N-representability conditions along a potential curve: starting from one C=C bond and one Si–C σ bond of the molecule [SiH3]C=C=CS with its Si–C2 bond stretched to 2.15 Å

We compare three geometries.
A. The molecule C₃H₆SSi (SMILES [SiH3]C=C=CS, with its heavy atoms numbered from the left), with its Si–C2 bond stretched from 1.89 to 2.15 Å. Bond lengths in Å: C2–C3 1.30.
B. The molecule C₃H₆SSi, with its Si–C2 bond stretched from 1.89 to 3.00 Å. Bond lengths in Å: C2–C3 1.30.
C. The molecule C₃H₆SSi, with its Si–C2 bond stretched from 1.89 to 4.30 Å. Bond lengths in Å: C2–C3 1.30.

We keep 6 electrons in 6 atom-centred combinations of RHF/6-31G orbitals, and freeze the other 48. They are 1 = sp(C2→C3), 2 = sp(C3→C2), 3 = sp(Si→C2), 4 = sp(C2→Si), 5 = p(C2), 6 = p(C3). At C, 3 = p(Si→C2).

H = Σ h_pq E_pq + ½ Σ (pq|rs)(E_pq E_rs − δ_qr E_ps), where E_pq = a_p†a_q + b_p†b_q, and a and b annihilate up and down electrons. Our bounds are for this finite model, defined by these rounded integrals, with h_pq = h_qp, (pq|rs) = (qp|rs) = (rs|pq) and all others zero. Repulsion integrals under 6 were replaced by their mean field. All energies are in millihartree. H leaves out the nuclear repulsion and the frozen electrons' energy, which change with the geometry, so only the gaps can be compared between geometries. Each integral is given at A/B/C.
h11 = −2858/−2740/−2705, h22 = −2677/−2637/−2641, h33 = −1612/−1322/−1103, h44 = −2695/−2447/−2339, h55 = −2539/−2442/−2401, h66 = −2235/−2202/−2227, h12 = −683/−696/−695, h13 = −74/−16/−15, h14 = −101/−98/−115, h15 = −2/−2/−2, h16 = −1/−1/−1, h23 = −62/−17/−9, h24 = −18/12/−2, h25 = 0/0/−1, h26 = 3/3/2, h34 = −268/−112/−79, h35 = 0/0/1, h36 = 0/0/1, h45 = −1/−1/−1, h46 = 0/0/−2, h56 = −125/−131/−130
(11|11) = 851/850/846, (11|22) = 570/568/566, (11|33) = 274/210/164, (11|44) = 605/563/534, (11|55) = 619/621/622, (11|66) = 417/417/415, (22|22) = 871/867/863, (22|33) = 219/184/163, (22|44) = 395/381/375, (22|55) = 415/415/416, (22|66) = 644/643/641, (33|33) = 429/373/305, (33|44) = 341/250/176, (33|55) = 277/211/160, (33|66) = 194/168/154, (44|44) = 699/604/557, (44|55) = 560/522/501, (44|66) = 312/305/303, (55|55) = 597/601/604, (55|66) = 337/338/338, (66|66) = 625/628/627
(12|12) = 14/14/14, (14|14) = 55/51/45, (15|15) = 75/76/76, (24|24) = 14/14/17, (26|26) = 89/89/89, (34|34) = 13/7/0, (45|45) = 59/50/51, (56|56) = 6/6/6
(11|12) = 11/14/14, (11|13) = 24/11/9, (11|14) = 9/11/21, (11|24) = 0/−7/−7, (11|34) = 0/−8/0, (11|56) = −12/−9/−9, (22|12) = 15/16/17, (22|13) = 17/8/0, (22|14) = 7/7/14, (22|23) = −7/−10/−10, (22|24) = −47/−52/−54, (22|34) = 6/6/11, (22|56) = −12/−11/−10, (33|13) = −8/0/0, (33|14) = 10/6/0, (33|24) = 15/10/0, (33|34) = 20/0/0, (44|12) = −14/−9/−9, (44|13) = 7/0/0, (44|14) = 21/25/25, (44|24) = 32/24/22, (44|34) = 13/0/0, (44|56) = −18/−14/−13, (55|12) = −6/0/0, (55|13) = 14/7/6, (55|14) = 7/8/14, (55|24) = 14/10/9, (55|56) = −15/−13/−13, (66|13) = 12/0/0, (66|14) = 9/9/14, (66|23) = 0/−6/−7, (66|24) = −33/−36/−37, (66|34) = 7/0/6, (66|56) = −15/−14/−13
(12|56) = 6/6/6, (15|16) = 6/7/7, (15|26) = 26/26/26, (15|45) = 34/30/32, (16|26) = 6/6/6, (23|24) = 0/0/6, (26|45) = 8/8/9, (26|46) = −8/−8/−8

We want one set of conditions that bounds the energy E of the lowest singlet well at all three geometries. Which are needed where? The variational 2-RDM (two-electron reduced density matrix) lower bound, or bootstrap, is a semidefinite program. Its unknowns are the one- and two-body moments (expectation values), and it minimizes ⟨H⟩ under conditions that the true state meets. The moments that it finds, the minimizer, need not be those of any state. They can be taken real, and averaged over spin rotations. We start with the sum rules ⟨N⟩ = 6, ⟨E_pq N⟩ = 6⟨E_pq⟩ and ⟨S²⟩ = 0, and with ⟨O†O⟩ ≥ 0 for every O that removes two electrons (the P condition), adds two (Q) or moves one (G). At each step we try further conditions, going on to larger ones, up to a limit, if none gains much. We shortlist them by their results, and from that list keep the cheapest that lowers the largest gap at least nine tenths as much as the best.

For orbital 1, say, α1 = a1†a1, β1 = b1†b1, α1′ = 1 − α1, n1 = E11, q1 = n1 − 1, S1 is its spin, and s1 projects on single occupation. Numbers are computed in floating point unless they are called proved. Proved bounds are rounded outwards. Unproved energies and gains can be off by 1 in their last digit, as we round them so that they add up. Working uses the printed numbers, an expectation value given without working uses the unrounded moments, and a 0 may be a small number rounded.

The upper bounds come from trial states. Their main configurations are given as the number of electrons in each orbital, with their weights rounded down.
At A, the lowest singlet eigenvector is at −10478.722, with 111111 20.5%, 110211 11.6%, 021111 8.5%, 201111 7.9%, 111120 6.2%, 020211 5.5%.
At B, the lowest singlet eigenvector is at −9779.157, with 111111 24.8%, 021111 10.5%, 201111 9.4%, 110211 8.6%, 111120 6.7%, 111102 5.5%.
At C, the lowest singlet eigenvector is at −9590.248, with 111111 28.2%, 021111 12.0%, 201111 10.6%, 111120 7.2%, 110211 6.8%, 111102 6.3%.

Step 1. P, Q and G leave gaps of 4.329, 5.759 and 6.920.

We look at A. We show a few of the moments, rounded, in units of 10⁻⁴. We mostly pick ones that differ a lot from the trial state's, or that a test below depends on.
moment | meaning | trial state | minimizer
S1·S2 | spin correlation of sp(C2→C3) and sp(C3→C2) | −4071 | −4108
S2·S5 | spin correlation of sp(C3→C2) and p(C2) | −209 | −263
S3·S5 | spin correlation of sp(Si→C2) and p(C2) | −252 | −343
S4·S5 | spin correlation of sp(C2→Si) and p(C2) | 230 | 319
S4·S6 | spin correlation of sp(C2→Si) and p(C3) | −251 | −339
E41 | an electron from sp(C2→C3) to sp(C2→Si) | −127 | −118
E41² | a pair from sp(C2→C3) to sp(C2→Si) | −57 | −161
Against the trial state, the minimizer changes the terms of H that move no electrons by −7.98. Among the others, it saves most on moving an electron from sp(C2→C3) to sp(C2→Si) (−0.77), then a pair from sp(C2→C3) to sp(C2→Si) (−0.57), then two electrons from sp(C2→C3) and sp(C2→Si) to p(C2) (−0.45).

To find the numbered tests, we scan thousands of simple inequalities at the minimizer, and pick a few that it breaks, favouring short ones with a large estimated gain.

(1) An odd number of electrons in sp(C2→C3), sp(C3→C2) and p(C2) leaves a net spin. With Y = q1 + q2 + q5 and T = S1 + S2 + S5, Y + 2Tz is odd, so its square is at least 1, and averaging over rotations gives 3Y² + 4T² ≥ 3.
⟨Y²⟩ = ⟨3 − s1 − s2 − s5 + 2 q1q2 + 2 q1q5 + 2 q2q5⟩ = 30000 − 5499 − 5500 − 6536 + 2(−4493) + 2(−623) + 2(618) = 3469
⟨T²⟩ = ⟨¾ s1 + ¾ s2 + ¾ s5 + 2 S1·S2 + 2 S1·S5 + 2 S2·S5⟩ = ¾(5499) + ¾(5500) + ¾(6536) + 2(−4108) + 2(237) + 2(−263) ≈ 4883
⟨3Y² + 4T² − 3⟩ = 3(3469) + 4(4883) − 30000 = −61, which is impossible. The trial state gives 74. Mixing in 61/135 ≈ 45% of the trial state would repair it, so alone it can close at most that much of the gap.

We look at B.
moment | meaning | trial state | minimizer
S3·S4 | spin correlation of sp(Si→C2) and sp(C2→Si) | −5061 | −5136
S3·S5 | spin correlation of sp(Si→C2) and p(C2) | −399 | −564
S4·S5 | spin correlation of sp(C2→Si) and p(C2) | 358 | 522
S4·S6 | spin correlation of sp(C2→Si) and p(C3) | −401 | −558
E41 | an electron from sp(C2→C3) to sp(C2→Si) | 218 | 229
Against the trial state, the minimizer changes the terms of H that move no electrons by −10.27. Among the others, it saves most on moving an electron from sp(C2→C3) to sp(C2→Si) (−0.77), then a pair from sp(C2→C3) to sp(C2→Si) (−0.59), then a pair from sp(C3→C2) to p(C3) (−0.37).

Erdahl's T2 condition is ⟨O†O + OO†⟩ ≥ 0 for any sum O of products of a creator followed by two annihilators. The three-body terms cancel.
(2) This tests the amplitude for moving two electrons from sp(Si→C2) and p(C2) to sp(C2→Si) and p(C3) with the T2 operators u = b4†a3a4, v = b5†a4a6 and w = b6†a3a6, writing (u,v) for ⟨u†v + vu†⟩.
(u,u) = ⟨α3α4β4′ + α3′α4′β4⟩ = ⟨½ s4 + ⅔ S3·S4⟩ = ½(6876) + ⅔(−5136) = 14
(v,v) = ⟨α4β5′α6 + α4′β5α6′⟩ = ⟨¼ − ¼ q4q5 + ¼ q4q6 − ¼ q5q6 + ⅓ S4·S5 + ⅓ S4·S6 + ⅓ S5·S6⟩ = 2500 − ¼(−310) + ¼(309) − ¼(−3375) + ⅓(522) + ⅓(−558) + ⅓(−4884) = 1858.5
(w,w) = ⟨α3α6β6′ + α3′α6′β6⟩ = ⟨½ s6 + ⅔ S3·S6⟩ = ½(6620) + ⅔(504) = 3646
(u,v) = ⟨a6†b4†b5a3⟩ = ⟨⅙ E43E65 + ⅓ E63E45⟩ = ⅙(9060) + ⅓(−3991) ≈ 180
(u,w) = ⟨−a4†b6†b4a6⟩ = ⟨⅔ S4·S6⟩ = ⅔(−558) = −372
(v,w) = ⟨−a4†b6†b5a3⟩ = ⟨−⅓ E43E65 − ⅙ E63E45⟩ = −⅓(9060) − ⅙(−3991) ≈ −2355
For O = 4u + v + w, (O,O) = 16(14) + 1858.5 + 3646 + 8(180) + 8(−372) + 2(−2355) = −517.5, which is impossible. The trial state gives 184.

We look at C.
moment | meaning | trial state | minimizer
s3 | p(Si→C2) singly occupied | 7711 | 7761
S3·S5 | spin correlation of p(Si→C2) and p(C2) | −527 | −759
S4·S5 | spin correlation of sp(C2→Si) and p(C2) | 465 | 686
S4·S6 | spin correlation of sp(C2→Si) and p(C3) | −531 | −750
E41² | a pair from sp(C2→C3) to sp(C2→Si) | −32 | −139
Against the trial state, the minimizer changes the terms of H that move no electrons by −12.21. Among the others, it saves most on moving a pair from sp(C2→C3) to sp(C2→Si) (−0.48), then an electron from sp(C2→C3) to sp(C2→Si) (−0.47), then a pair from sp(C3→C2) to p(C3) (−0.47).

(3) This tests the spins and occupations of p(Si→C2), sp(C2→Si) and p(C3) with the T2 operators u = b4†a3a4 and v = b6†a3a6.
(u,u) = ⟨α3α4β4′ + α3′α4′β4⟩ = ⟨½ s4 + ⅔ S3·S4⟩ = ½(7673) + ⅔(−5710) ≈ 29.8
(v,v) = ⟨α3α6β6′ + α3′α6′β6⟩ = ⟨½ s6 + ⅔ S3·S6⟩ = ½(6697) + ⅔(654) = 3784.5
(u,v) = ⟨−a4†b6†b4a6⟩ = ⟨⅔ S4·S6⟩ = ⅔(−750) = −500
For O = 7u + v, (O,O) = 49(29.8) + 3784.5 + 14(−500) ≈ −1755, which is impossible. The trial state gives 967. So alone it can close at most 1755/2722 ≈ 64% of the gap.

(4) X = q3 + q4, the electrons in p(Si→C2) and sp(C2→Si) less 2, takes integer values, so X² ≥ X.
⟨X⟩ = ⟨q3 + q4⟩ = −1600 + 1692 = 92
⟨X²⟩ = ⟨2 − s3 − s4 + 2 q3q4⟩ = 20000 − 7761 − 7673 + 2(−2251) = 64
⟨½X(X − 1)⟩ = ½(64) − ½(92) = −14, which is impossible. The trial state gives 10. So alone it can close at most 14/24 ≈ 58% of the gap.

T1 is like T2, but for products of three annihilators. T2′ extends T2 by letting each of its two squares add its own single annihilators, on any of the same orbitals, to O. Braces limit O to some orbitals. Three sets in braces give the orbitals for each of O's three factors. Doublet or quartet limits O to that spin.
A condition's cost is its number of Lagrange multipliers: one for an equation or inequality, and r(r + 1)/2 for each spin block with r rows, which makes 2034 for P, Q and G. Its gain is the rise in the bound when we add it and solve again.
To search for good orbitals for a type of condition, we estimate the gains of many choices at one geometry, solve with up to three of the most promising, and list the best at that geometry. Other candidates may just take the orbitals of a numbered test. In all we solve with 15 conditions, and list 11.
condition | cost | gain at A | gain at B | gain at C | largest gap
(1) alone | 1 | 0.040 | 0.016 | 0.000 | 6.920
(3) alone | 1 | 0.000 | 0.191 | 0.702 | 6.218
(4) alone | 1 | 0.005 | 0.018 | 0.052 | 6.868
(2) with any coefficients | 6 | 0.200 | 0.811 | 1.088 | 5.832
doublet T2 on {4,5,6}†{3}{3,4} | 45 | 0.172 | 0.599 | 0.861 | 6.059
T2 on {4,6}†{3}{4,6} | 46 | 0.134 | 0.559 | 0.719 | 6.201
T2′ on {1,2} | 81 | 0.000 | 0.000 | 0.000 | 6.920
T1 on {3,6}{5,6}{3,4,6} | 101 | 0.462 | 0.868 | 1.016 | 5.904
quartet T1 | 210 | 0.688 | 1.122 | 1.414 | 5.506
T2 on {4,5,6}†{3,6}{4,6} | 276 | 0.513 | 1.161 | 1.428 | 5.492
T2 on {3,4}†{3,6}{4,5,6} | 308 | 0.617 | 1.129 | 1.073 | 5.847
We keep quartet T1, and the gaps become 3.641, 4.637 and 5.506.

Step 2. The largest gap is at C.
moment | meaning | trial state | minimizer
S1·S2 | spin correlation of sp(C2→C3) and sp(C3→C2) | −4050 | −4093
S1·S4 | spin correlation of sp(C2→C3) and sp(C2→Si) | 87 | 124
S3·S6 | spin correlation of p(Si→C2) and p(C3) | 459 | 604
S4·S5 | spin correlation of sp(C2→Si) and p(C2) | 465 | 623
E41² | a pair from sp(C2→C3) to sp(C2→Si) | −32 | −154

(5) An odd number of electrons in sp(C2→C3), sp(C3→C2) and sp(C2→Si) leaves a net spin. With Y = q1 + q2 + q4 and T = S1 + S2 − S4, Y + 2Tz is odd, so 3Y² + 4T² ≥ 3.
⟨Y²⟩ = ⟨3 − s1 − s2 − s4 + 2 q1q2 + 2 q1q4 + 2 q2q4⟩ = 30000 − 5497 − 5505 − 7652 + 2(−4463) + 2(−176) + 2(92) = 2252
⟨T²⟩ = ⟨¾ s1 + ¾ s2 + ¾ s4 + 2 S1·S2 − 2 S1·S4 − 2 S2·S4⟩ = ¾(5497) + ¾(5505) + ¾(7652) + 2(−4093) − 2(124) − 2(−101) = 5758.5
⟨3Y² + 4T² − 3⟩ = 3(2252) + 4(5758.5) − 30000 = −210, which is impossible. The trial state gives 270. So alone it can close at most 210/480 ≈ 44% of the gap.

(6) This tests the amplitude for moving two electrons from p(Si→C2) and p(C2) to sp(C2→Si) and p(C3) with the T2 operators u = a4†a5a6, v = b4†b5a6 and w = b3†a6b6.
(u,u) = ⟨α4′α5α6 + α4α5′α6′⟩ = ⟨¼ − ¼ q4q5 − ¼ q4q6 + ¼ q5q6 − ⅓ S4·S5 − ⅓ S4·S6 + ⅓ S5·S6⟩ = 38
(v,v) = ⟨β4′β5α6 + β4β5′α6′⟩ = ⟨¼ − ¼ q4q5 − ¼ q4q6 + ¼ q5q6 − ⅓ S4·S5 + ⅓ S4·S6 − ⅓ S5·S6⟩ = 2899
(w,w) = ⟨β3′α6β6 + β3α6′β6′⟩ = ⟨½ − ½ s6 − ½ q3q6⟩ = 1798
(u,v) = ⟨a4†b5†b4a5⟩ = ⟨−⅔ S4·S5⟩ = −415
(u,w) = ⟨−a4†b6†b3a5⟩ = ⟨−⅙ E43E65 − ⅓ E63E45⟩ = −163
(v,w) = ⟨b4†b6†b5b3⟩ = ⟨⅙ E43E65 − ⅙ E63E45⟩ = 1937
For O = 11u + 3v − 2w, (O,O) = 121(38) + 9(2899) + 4(1798) + 66(−415) − 44(−163) − 12(1937) = −5581, which is impossible. The trial state gives 3270. So alone it can close at most 5581/8851 ≈ 63% of the gap.

We solve with 19 conditions, and list 9.
condition | cost | gain at A | gain at B | gain at C | largest gap
(5) alone | 1 | 0.000 | 0.000 | 0.063 | 5.443
(6) alone | 1 | 0.000 | 0.218 | 0.351 | 5.155
(6) with any coefficients | 6 | 0.061 | 0.323 | 0.356 | 5.150
quartet T1 on {1,2,3,4,5} | 55 | 0.000 | 0.000 | 0.000 | 5.506
T1 on {3,5}{3,4,6}{4,5,6} | 181 | 0.598 | 1.100 | 1.443 | 4.063
doublet T2 on {4,5,6}†{3}{1,3,4,5} | 231 | 0.515 | 0.787 | 0.990 | 4.516
doublet T2 on {3,4}†{5,6}{3,4,6} | 253 | 0.515 | 0.847 | 0.870 | 4.636
T2′ on {4,5,6}†{3}{3,4,6} | 297 | 0.385 | 0.752 | 1.039 | 4.467
T2′ on {3,4}†{3,4}{5,6} | 336 | 0.644 | 1.172 | 1.161 | 4.345
We keep T1 on {3,5}{3,4,6}{4,5,6}, and the gaps become 3.043, 3.537 and 4.063.

Step 3. The largest gap is at C.
moment | meaning | trial state | minimizer
s4 | sp(C2→Si) singly occupied | 7661 | 7635
S2·S5 | spin correlation of sp(C3→C2) and p(C2) | −225 | −287
S3·S5 | spin correlation of p(Si→C2) and p(C2) | −527 | −603
S4·S6 | spin correlation of sp(C2→Si) and p(C3) | −531 | −618
E41² | a pair from sp(C2→C3) to sp(C2→Si) | −32 | −175

(7) This tests the spins and occupations of p(Si→C2), sp(C2→Si) and p(C3) with the T2 operators u = b4†a3a4, v = b6†a3a6 and w = b3†a1a4.
(u,u) = ⟨α3α4β4′ + α3′α4′β4⟩ = ⟨½ s4 + ⅔ S3·S4⟩ = ½(7635) + ⅔(−5673) = 35.5
(v,v) = ⟨α3α6β6′ + α3′α6′β6⟩ = ⟨½ s6 + ⅔ S3·S6⟩ = ½(6621) + ⅔(528) = 3662.5
(w,w) = ⟨α1β3′α4 + α1′β3α4′⟩ = ⟨¼ − ¼ q1q3 + ¼ q1q4 − ¼ q3q4 + ⅓ S1·S3 + ⅓ S1·S4 + ⅓ S3·S4⟩ = 2500 − ¼(129) + ¼(−183) − ¼(−2267) + ⅓(−124) + ⅓(121) + ⅓(−5673) ≈ 1097
(u,v) = ⟨−a4†b6†b4a6⟩ = ⟨⅔ S4·S6⟩ = ⅔(−618) = −412
(u,w) = ⟨−a1†b4†b3a3⟩ = ⟨−½ E13E43⟩ = −½(−86) = 43
(v,w) = 0
For O = 17u + 2v − w, (O,O) = 289(35.5) + 4(3662.5) + 1097 + 68(−412) − 34(43) − 4(0) = −3471.5, which is impossible. The trial state gives 3846. So alone it can close at most 3471.5/7317.5 ≈ 47% of the gap.

(8) An odd number of electrons in p(Si→C2), p(C2) and p(C3) leaves a net spin. With Y = q3 − q5 − q6 and T = S3 + 2 S4 + S5 + S6, Y + 2Tz is odd, so 3Y² + 4T² ≥ 3.
⟨Y²⟩ = ⟨3 − s3 − s5 − s6 − 2 q3q5 − 2 q3q6 + 2 q5q6⟩ = 2293
⟨T²⟩ = ⟨¾ s3 + 3 s4 + ¾ s5 + ¾ s6 + 4 S3·S4 + 2 S3·S5 + 2 S3·S6 + 4 S4·S5 + 4 S4·S6 + 2 S5·S6⟩ = 5740
⟨3Y² + 4T² − 3⟩ = 3(2293) + 4(5740) − 30000 = −161, which is impossible. The trial state gives 315. So alone it can close at most 161/476 ≈ 34% of the gap.

We solve with 22 conditions, and list 11.
condition | cost | gain at A | gain at B | gain at C | largest gap
(7) alone | 1 | 0.000 | 0.000 | 0.110 | 3.953
(8) alone | 1 | 0.000 | 0.001 | 0.041 | 4.022
(7) with any coefficients | 6 | 0.000 | 0.018 | 0.122 | 3.941
T2′ on {1,2} | 81 | 0.000 | 0.000 | 0.000 | 4.063
T1 on {1,3}{2,3}{2,3,4} | 101 | 0.324 | 0.570 | 0.702 | 3.361
doublet T2 on {1,2,4}†{3}{1,2,3,4} | 231 | 0.190 | 0.436 | 0.579 | 3.484
T2 on {1,2,3,4}†{3}{2,3,4} | 246 | 0.120 | 0.323 | 0.498 | 3.565
T2 on {1,2,4}†{3,4}{1,3,4} | 345 | 0.206 | 0.456 | 0.545 | 3.518
T2 on {1,2,3,4}†{3}{1,2,3,4} | 484 | 0.288 | 0.577 | 0.707 | 3.356
T1 on {1,2,3,4,5} | 875 | 0.843 | 1.033 | 1.219 | 2.844
T1 on {1,2,3,4,6} | 875 | 0.834 | 1.028 | 1.228 | 2.835
We keep T1 on {1,2,3,4,6}, and the gaps become 2.209, 2.509 and 2.835.

Step 4. The largest gap is at C.
moment | meaning | trial state | minimizer
S3·S5 | spin correlation of p(Si→C2) and p(C2) | −527 | −604
S4·S5 | spin correlation of sp(C2→Si) and p(C2) | 465 | 532
S4·S6 | spin correlation of sp(C2→Si) and p(C3) | −531 | −610
E41 | an electron from sp(C2→C3) to sp(C2→Si) | 386 | 410
E42 | an electron from sp(C3→C2) to sp(C2→Si) | 505 | 523

We can ask that a few orbitals have a positive reduced density matrix, with only the electron numbers and spins that the other orbitals can complete. Its higher moments are new unknowns, shared with any other condition on those orbitals.
We solve with 20 conditions, and list 9.
condition | cost | gain at A | gain at B | gain at C | largest gap
T2′ on {1,2} | 81 | 0.000 | 0.000 | 0.000 | 2.835
T2 on {1,2,3,4,6}†{5,6}{5,6} | 225 | 0.012 | 0.019 | 0.037 | 2.798
T2 on {2,3,4}†{5,6}{1,3,4} | 837 | 0.202 | 0.171 | 0.146 | 2.689
T1 on {1,2,4,5,6} | 875 | 0.297 | 0.328 | 0.405 | 2.430
T2′ on {3,4,5,6}†{3,4}{3,4,5} | 898 | 0.057 | 0.130 | 0.146 | 2.689
T1 on {3,4}{1,3,4,6}{2,3,4,5,6} | 925 | 0.378 | 0.349 | 0.406 | 2.429
density matrices of {1,2,4,5} and {2,3,4,5} | 1720 | 1.050 | 1.266 | 1.461 | 1.374
quartet T2 on {2,3,4,5}†{1,3,4,5,6}{2,3,4,5,6} | 1830 | 0.675 | 0.623 | 0.708 | 2.127
T2 on {1,2,3,4}†{3,4,5}{3,4,5,6} | 2130 | 0.191 | 0.195 | 0.241 | 2.594
We keep the density matrices of {1,2,4,5} and {2,3,4,5}, and the gaps become 1.159, 1.243 and 1.374.

Step 5. The largest gap is at C.
moment | meaning | trial state | minimizer
S2·S3 | spin correlation of sp(C3→C2) and p(Si→C2) | 66 | 46
S3·S5 | spin correlation of p(Si→C2) and p(C2) | −527 | −558
S4·S6 | spin correlation of sp(C2→Si) and p(C3) | −531 | −563
E41 | an electron from sp(C2→C3) to sp(C2→Si) | 386 | 396
E62² | a pair from sp(C3→C2) to p(C3) | −125 | −148

We solve with 20 conditions, and list 10.
condition | cost | gain at A | gain at B | gain at C | largest gap
T2′ on {4,5,6}†{5,6}{2,5,6} | 573 | 0.000 | 0.000 | 0.006 | 1.368
T2′ on {1,2,3} | 606 | 0.000 | 0.000 | 0.000 | 1.374
density matrix of {2,4,5,6} | 860 | 0.752 | 0.715 | 0.781 | 0.593
T2 on {4,5,6}†{1,5,6}{2,3,6} | 1626 | 0.059 | 0.064 | 0.062 | 1.312
T1 on {3,4,5}{1,2,4,5,6}{1,3,4,5,6} | 1960 | 0.340 | 0.279 | 0.275 | 1.099
doublet T2 on {1,2,5,6}†{3,4,5,6}{3,4,5,6} | 2080 | 0.031 | 0.035 | 0.043 | 1.331
all of T1 | 2695 | 0.505 | 0.474 | 0.530 | 0.844
T2′ on {3,4,5,6}†{2,5,6}{1,2,4,6} | 4944 | 0.123 | 0.137 | 0.166 | 1.208
T2 on {1,2,3,4,5,6}†{1,2,5,6}{1,2,5,6} | 5322 | 0.169 | 0.203 | 0.190 | 1.184
T2 on {1,2,3,4,5,6}†{3,5,6}{2,3,4,5} | 8745 | 0.429 | 0.329 | 0.264 | 1.110
We keep the density matrix of {2,4,5,6}, and the gaps become 0.407, 0.528 and 0.593.

The non-parallelity error, the largest gap less the smallest, has gone from 2.591 to 0.186. For comparison, P, Q and G would leave 0.907, 1.227 and 1.385 with all of T1 at a cost of 2695, or 0.116, 0.214 and 0.264 with all of T2′ at a cost of 30201.

For the conditions that we kept, the Lagrange multipliers write H as a constant plus terms with nonnegative expectation values (a sum-of-squares certificate, too long to print). Rounding them and the trial states, checking in exact arithmetic and rounding the result outwards proves −10479.130 ≤ E(A) ≤ −10478.721, −9779.687 ≤ E(B) ≤ −9779.157 and −9590.842 ≤ E(C) ≤ −9590.248.
Evaluating the certificate in the trial state shows where the remaining gap at C is, rounded so as to add up: 0.013 in P, 0.037 in Q, 0.325 in G, 0.057 in quartet T1, 0.012 in T1 on {3,5}{3,4,6}{4,5,6}, 0.026 in T1 on {1,2,3,4,6}, 0.063 in the density matrices of {1,2,4,5} and {2,3,4,5} and 0.060 in the density matrix of {2,4,5,6}.